Magnetization steps of spins 1 on a cube with a site inserted in each edge

All 20 sites have spin s = 1. H = Σ J Sᵢ·Sⱼ over 24 bonds:
J = 1 on 1–9, 1–10, 1–11, 2–9, 2–12, 2–13, 3–12, 3–14, 3–15, 4–10, 4–14, 4–16, 5–16, 5–17, 5–18, 6–11, 6–17, 6–19, 7–13, 7–19, 7–20, 8–15, 8–18, 8–20
Bound the lowest energy E(S) of each total spin. With M the total Sᶻ, which M are provably the ground state's in H − hM?

Bounds on E(S) are rounded outwards (lower ones down, upper ones up). Gaps, steps and percentages come from the printed numbers.

The polarized state has E(20) = 24×1 = 24. A magnon Σ uᵢS⁻ᵢ lowers this by ε if εuᵢ = Σⱼ J sⱼ(uᵢ − uⱼ). Here Σⱼ J sⱼ is 3 on {1…8} and 2 on {9…20}, which leads to ε(ε − 1)³(ε − 2)⁵(ε − 3)(ε − 4)³(ε − 5)(ε² − 5ε + 2)³ = 0. The largest ε is 5. With each spin split into 2s spins 1/2, magnons are bosons whose hard cores and SᶻSᶻ repulsion (J > 0) only raise the energy, so E(20 − k) ≥ 24 − 5k, and ε is the saturation field. A mode with this ε has u = 3 on {1…8} and −2 on {9…20}.

For S = 8, split H − 3M into solvable pieces and their symmetry images, whose minima add up to a lower bound. S(A) sums the spins on the sites A, and a ⊗ b → c gives the sizes of two spins and of their sum. M′ is a piece's own M:
  0.5 S₁·S₉ − 0.5M′ is least at 1 ⊗ 1 → 0: 0.5×(−2) − 0.5×0 = −1 [24 images]
  0.25 S₁·S(9,10) − 0.5M′ is least at 1 ⊗ 2 → 1: 0.25×(−3) − 0.5×1 = −1.25 [24 images]
Bonds in several pieces get their full J: 0.5 + 2×0.25 = 1 on 1–9 (and bonds equivalent by symmetry). The pieces' fields total 6×0.5 = 3 on every site. The sum is −24×1 − 24×1.25 = −54, so at M = S, E(S) ≥ −54 + 3S.

A moment bound minimizes ⟨H⟩ requiring only ⟨O†O⟩ ≥ 0 for spin polynomials O of a given degree (at degree 3, scalars and vectors on connected sites), and that S² acts as S(S+1) in the moments used. From degree 2 it also uses two facts about a sector's lowest state: ⟨[H, Sᵢ·Sⱼ×Sₖ]⟩ = 0, and ⟨[O, [H, O]]⟩ ≥ 0 for O = Σ c Sᵢ·Sⱼ. At S = 8 the sizes are 10 (<0.1 s), 474 (2 s) and 801 (3 s) moments. Certified bounds on E(S), with the pieces retuned for each S:
S | multiplets | magnons ≥ | pieces ≥ | degree 1 ≥ | degree 2 ≥ | degree 3 ≥ | trial ≤
19 | 19 | 19.000 | 18.857 | −4.501 | 18.653 | 18.984 | 19.000
18 | 190 | 14.000 | 13.714 | −9.251 | 13.554 | 14.031 | 14.132
17 | 1310 | 9.000 | 8.571 | −13.751 | 8.701 | 9.241 | 9.426
16 | 6935 | 4.000 | 3.428 | −18.001 | 4.096 | 4.667 | 4.909
15 | 29,849 | −1.000 | −1.715 | −22.001 | −0.260 | 0.329 | 0.613
14 | 108,186 | −6.000 | −6.858 | −25.751 | −4.364 | −3.765 | −3.453
13 | 338,010 | −11.000 | −12.000 | −29.251 | −8.214 | −7.617 | −7.279
12 | 925,395 | −16.000 | −16.000 | −32.501 | −11.809 | −11.226 | −10.863
11 | 2,246,465 | −21.000 | −20.000 | −35.501 | −15.147 | −14.588 | −14.207
10 | 4,877,300 | −26.000 | −24.000 | −38.251 | −18.224 | −17.700 | −17.309
9 | 9,528,500 | −31.000 | −27.000 | −40.751 | −21.037 | −20.559 | −20.168
8 | 1.7×10⁷ | −36.000 | −30.000 | −43.001 | −23.583 | −23.157 | −22.776
7 | 2.7×10⁷ | −41.000 | −32.000 | −45.001 | −25.857 | −25.486 | −25.128
6 | 3.9×10⁷ | −46.000 | −32.000 | −46.751 | −27.850 | −27.538 | −27.216
5 | 5.1×10⁷ | −51.000 | −32.000 | −47.747 | −29.549 | −29.294 | −29.032
4 | 5.9×10⁷ | −56.000 | −32.000 | −46.339 | −30.808 | −30.627 | −30.568
3 | 6.1×10⁷ | −61.000 | −32.000 | −44.950 | −30.144 | −29.916 | −29.550
2 | 5.4×10⁷ | −66.000 | −32.000 | −43.581 | −29.492 | −29.203 | −28.555
1 | 3.7×10⁷ | −71.000 | −32.000 | −42.222 | −28.908 | −28.562 | −27.629
0 | 1.3×10⁷ | −76.000 | −32.000 | −40.454 | −28.446 | −28.043 | −27.202

Relative to the spectrum's width, about 24 + 30.568 = 54.568, the worst gaps to the trial energies are 89% for magnons (at S = 0), 13% for pieces (at S = 8), 43% for degree 1 (at S = 19), 2.3% for degree 2 (at S = 1) and 1.7% for degree 3 (at S = 1).

M = S is lowest wherever its trial energy − hS is below the lower bound − hS′ of every other spin S′. That proves these steps below saturation:
  M = 4 between h = 0 and −29.294 + 30.568 = 1.274
  M = 19 between h = 19 − 14.031 = 4.969 and 24 − 19 = 5
The widest of these, at 1/5 of the full M, spans 25% of the saturation field. With the upper and lower bounds swapped, the same test shows that S = 0, 1, 2 and 3 are never lowest at any h ≥ 0. The table leaves M = 5, 6, 7, 8, 9, 10, 11, 12, 13, 14, 15, 16, 17 and 18 undecided. The graph is bipartite, so Lieb–Mattis gives S = 4 at h = 0 without any numerics.